Order of two Bloch levels at Γ in a tetragonal lattice with space group P4̄n2

A particle in the infinite continuum has H = −∇² + V, with

V = 0.1 C₁ + 0.2 C₂ − 0.4 C₃ − 0.1 C₄
C₁ = cos x cos z + cos y cos z
C₂ = cos x sin z − cos y sin z
C₃ = sin x sin y sin z
C₄ = cos 2x + cos 2y

The coordinates are the phases bᵢ·r of the cell's reciprocal basis, so ∇² = ∂x² + ∂y² + 1.5∂z², with energies in units of ħ²b₁²/2m. Reciprocal vectors G = (h, j, l) have integer entries, and |G|² = h² + j² + 1.5l².

At Bloch vector k = (0, 0, 0), sector A is even under (x, y, z) → (−y + π, −x + π, −z + π), and odd under (−x + π, y + π, z + π). Sector B is odd under (−x + π, y + π, z + π) and (y + π, x + π, −z + π). Bound their lowest levels, E_A and E_B, and Δ = E_B − E_A.

Bounds are rounded outwards (lower ones down, upper ones up), and each term in a sum's upper bound is rounded up. Percentages, and bounds on Δ for this V, come from the printed numbers.

Term by term V ≥ −(0.1×2 + 0.2×2 + 0.4×1 + 0.1×2) = −1.2, and subdividing the cell proves V ≥ v = −0.601.

Sector A has symmetrized waves of kinetic energy 1, 1.5, 2, …, of which eight are needed.

function | kinetic energy t | mean square
f₁ = cos x − cos y | 1 | 1
f₂ = sin z | 1.5 | 1/2
f₃ = cos x cos y sin z | 3.5 | 1/8
f₄ = cos 2x cos y − cos x cos 2y | 5 | 1/2
f₅ = cos 2x cos z − cos 2y cos z | 5.5 | 1/2
f₆ = cos 2x sin z + cos 2y sin z | 5.5 | 1/2
f₇ = sin 2x sin y sin z − sin x sin 2y sin z | 6.5 | 1/4
f₈ = cos 3x − cos 3y | 9 | 1

C₁f₁ = (1/2) f₅
C₂f₁ = f₂ − 2 f₃ + (1/2) f₆
C₃f₁ = (1/2) f₇
C₄f₁ = (1/2) f₁ − f₄ + (1/2) f₈
Vf₁ = −0.05 f₁ + 0.2 f₂ − 0.4 f₃ + 0.1 f₄ + 0.05 f₅ + 0.1 f₆ − 0.2 f₇ − 0.05 f₈

So f₁ has energy θ = 1 − 0.05 = 0.95, and squared couplings (after normalization) w₂ = 0.2²/2 = 0.02, w₃ = 0.4²/8 = 0.02, w₄ = 0.1²/2 = 0.005, w₅ = 0.05²/2 = 0.00125, w₆ = 0.1²/2 = 0.005, w₇ = 0.2²/4 = 0.01 and w₈ = 0.05² = 0.0025. W = V − v is nonnegative with mean 0.551 in f₁, so Cauchy–Schwarz gives W ≥ |Wf₁⟩⟨Wf₁|/⟨f₁, Wf₁⟩ (Aronszajn). This rank-one term lifts the lowest level of −∇² + v from 0.399 to at least E, for any E between that and the next level, 0.899, at which Σ w/(t + v − E) ≤ 0.551²/(E − 0.399) − 0.551. At E = 0.79 the left side is 0.02/0.109 + 0.02/2.109 + 0.005/3.609 + 0.00625/4.109 + 0.01/5.109 + 0.0025/7.609 ≤ 0.184 + 0.010 + 0.002 + 0.002 + 0.002 + 0.001 = 0.201 and the right is at least 0.225, so E_A ≥ 0.79. V averages 0 in f₂, so f₁ + u f₂ has energy (0.95 + 0.2 u + 0.75 u²)/(1 + 0.5 u²), and u = −0.34 gives E_A ≤ 0.92.

Sector B starts at t = 1, 1.5, 3.5, …, of which eight are needed.

function | t | mean square
g₁ = cos x + cos y | 1 | 1
g₂ = cos z | 1.5 | 1/2
g₃ = cos x cos y cos z | 3.5 | 1/8
g₄ = cos 2x cos y + cos x cos 2y | 5 | 1/2
g₅ = cos 2x cos z + cos 2y cos z | 5.5 | 1/2
g₆ = cos 2x sin z − cos 2y sin z | 5.5 | 1/2
g₇ = sin 2x sin y sin z + sin x sin 2y sin z | 6.5 | 1/4
g₈ = cos 3x + cos 3y | 9 | 1

C₁g₁ = g₂ + 2 g₃ + (1/2) g₅
C₂g₁ = (1/2) g₆
C₃g₁ = (1/2) g₇
C₄g₁ = (1/2) g₁ + g₄ + (1/2) g₈
Vg₁ = −0.05 g₁ + 0.1 g₂ + 0.2 g₃ − 0.1 g₄ + 0.05 g₅ + 0.1 g₆ − 0.2 g₇ − 0.05 g₈

Here θ = 1 − 0.05 = 0.95, and w₂ = 0.1²/2 = 0.005, w₃ = 0.2²/8 = 0.005, w₄ = 0.1²/2 = 0.005, w₅ = 0.05²/2 = 0.00125, w₆ = 0.1²/2 = 0.005, w₇ = 0.2²/4 = 0.01 and w₈ = 0.05² = 0.0025. Now W has mean 0.551, and E = 0.85 lies between 0.399 and 0.899. The sum is 0.005/0.049 + 0.005/2.049 + 0.005/3.549 + 0.00625/4.049 + 0.01/5.049 + 0.0025/7.549 ≤ 0.103 + 0.003 + 0.002 + 0.002 + 0.002 + 0.001 = 0.113, against 0.551²/0.451 − 0.551 ≥ 0.122, so E_B ≥ 0.85. V averages 0 in g₂, so g₁ + u g₂ has energy (0.95 + 0.1 u + 0.75 u²)/(1 + 0.5 u²), and u = −0.18 gives E_B ≤ 0.95.

So far −0.07 ≤ Δ ≤ 0.16, which leaves the order open. Now let P project on a sector's n functions of least kinetic energy, listed above or not. Ritz's upper bound ignores the rest. Schur's lower bound keeps the couplings to them, but lowers V to −0.601 among them. Aronszajn's lowers W = V + 0.601 ≥ 0 to WP(PWP)⁻¹PW, and also bounds the second level, which Temple's inequality needs.

sector | n | Ritz (upper) | Schur | Aronszajn | Temple | (upper − best lower)/splitting | time
A | 1 | 0.95 | 0.77 | 0.79 | 0.42 | 491% | 5 ms
A | 3 | 0.915 | 0.899 | 0.899 | 0.835 | 49% | 5 ms
A | 7 | 0.9039 | 0.9013 | 0.9013 | 0.8806 | 8.0% | 3 ms
A | 16 | 0.9016129 | 0.9016030 | 0.9016031 | 0.9014343 | 0.030% | 4 ms
A | 36 | 0.90160373 | 0.90160351 | 0.90160351 | 0.90159736 | 0.00068% | 7 ms
B | 1 | 0.950 | 0.846 | 0.853 | 0.227 | 298% | 5 ms
B | 3 | 0.9391 | 0.9334 | 0.9334 | 0.8948 | 17% | 5 ms
B | 8 | 0.93454 | 0.93415 | 0.93415 | 0.92964 | 1.2% | 4 ms
B | 18 | 0.9341833 | 0.9341811 | 0.9341811 | 0.9341345 | 0.0068% | 5 ms
B | 40 | 0.93418127 | 0.93418126 | 0.93418126 | 0.93418107 | 3.1×10⁻⁵% | 8 ms

Hence 0.03257753 ≤ Δ ≤ 0.03257776, and A is lower. Among all the levels at this k (uncertified), E_A is band 2 and E_B is band 3.

First-order perturbation theory gives Δ = 0, missing the splitting. Second order gives 0.95 − 0.02/0.5 − 0.02/2.5 − 0.005/4 − 0.00625/4.5 − 0.01/5.5 − 0.0025/8 ≈ 0.89723 for A, which is provably too low, by about 13% of |Δ|. For B it gives 0.95 − 0.005/0.5 − 0.005/2.5 − 0.005/4 − 0.00625/4.5 − 0.01/5.5 − 0.0025/8 ≈ 0.93323, which is provably too low, by about 2.9% of |Δ|.

With λV in place of V, the two unrounded second-order sums predict Δ ≈ 0.036 λ².

λ | predicted | certified Δ
−1 | 0.0360 | [0.0361, 0.0362]
0.25 | 0.00225 | [0.00221, 0.00222]
0.5 | 0.00900 | [0.00864, 0.00865]
1 | 0.0360 | [0.0325, 0.0326]
2 | 0.144 | [0.112, 0.113]
4 | 0.576 | [0.334, 0.335]